A Delsarte–Yudin test of a cyclic code of length 62 and dimension 7 over GF(2) as a ground state of 1/r⁶ on S⁶¹

N = 128 classical particles lie on the unit sphere in ℝ⁶², and r is the chord between two. The energy E sums 1/r⁶ over all 8128 pairs, and E₀ is its minimum. The candidate is the sequences of length 62 over GF(2) that obey the linear recurrence with characteristic polynomial z⁷ + z⁵ + z⁴ + 1, with each symbol replaced by ±1 and the whole vector normalized.

Bounds are rounded outwards (lower ones down, upper ones up). Unlike other decimals, differences from a bound (also as percentages) use its printed value.

Words that differ in w places have the inner product 1 − (1/31)w. The code is linear, and listing it gives each word's partners as 31 at w = 30, 64 at w = 31, 31 at w = 32, 1 at w = 62.

With t = x·y = 1 − r²/2, a pair has f(t) = 1/(2 − 2t)³. The zonal polynomials of S⁶¹ are P₁ = t, P₂ = (62t² − 1)/61, P₃ = (64t³ − 3t)/61, P₄ = (1408t⁴ − 128t² + 1)/1281, … Decimals are calculated from unrounded values, and then rounded.
t | partners n | f | P₂ | P₃ | P₄
−1 | 1 | 1/64 | 1 | −1 | 1
−1/31 | 31 | 29791/262144 | −29/1891 | 2819/1817251 | 0.00067785
0 | 64 | 1/8 | −1/61 | 0 | 1/1281
1/31 | 31 | 29791/216000 | −29/1891 | −2819/1817251 | 0.00067785
So E/N = ½ Σ n f = 7.907069. The candidate's structure factors S_k = 1 + Σ n P_k are S₁ = 0, S₂ = 0, S₃ = 0, S₄ = 2.0920, so it's a 3-design. Any configuration's S_k are sums of squares, and for h = Σ c_k P_k,
2E/N = 128c₀ − h(1) + Σ n (f − h) + Σ_(k≥1) c_k S_k.
A bound needs h ≤ f and c₁, c₂, … ≥ 0.

Interpolating f at its own −1, −1/31, −1/31, 0, 0, 1/31, 1/31 gives Newton coefficients 1/64, 53103/524288, 0.2366239, 0.4382498, 0.6985304, 1.064455, 1.520873, and h = 0.1386046 + 0.4429486 P₁ + 0.9209799 P₂ + 1.560652 P₃ + 2.006147 P₄ + 2.255782 P₅ + 1.209277 P₆. It proves E₀/N ≥ 4.603, and misses the candidate by (c₄S₄ + c₆S₆)/2 ≈ 3.30.

In an ideal 3-design, the 127 partners would have Σt = −1, Σt² = 33/31, Σt³ = −1. Gauss quadrature puts them at the roots of 2015t² + 1891t − 2, that is at −0.9395, 0.0011, with weights 1.21, 125.79. Let h touch f nearby. The divided differences of f at −9/10, −9/10, 0, 0 are
order 0: 125/6859, 125/6859, 1/8, 1/8
order 1: 3750/130321, 3255/27436, 3/8
order 2: 26025/260642, 7815/27436
order 3: 53575/260642
Newton's products expand as
t + 9/10 = 9/10 + P₁
(t + 9/10)² = 2561/3100 + (9/5) P₁ + (61/62) P₂
(t + 9/10)²t = 9/310 + (1371/1600) P₁ + (549/310) P₂ + (61/64) P₃
So h = 0.1325781 + 0.3846352 P₁ + 0.4622618 P₂ + 0.195915 P₃. The slack f − h = (25/260642)(t + 9/10)²t²(3606 − 5388t + 2143t²)/(1 − t)³ is nonnegative on [−1, 1). Hence E₀/N ≥ (128c₀ − h(1))/2 ≈ (128 × 0.1325781 − 8062/6859)/2, and
7.89730 ≤ E₀/N ≤ 7.90707.

These bounds differ by 0.00977, which is 1.1% of the 0.904 saved over random positions. Of the slack, 6.8% comes from t = −1, 41.0% from t = −1/31 and 52.2% from t = 1/31.

Lower degrees give 7.75 (degree 1, contacts at −0.008) and 7.891 (degree 2, contacts at −1, 0.001).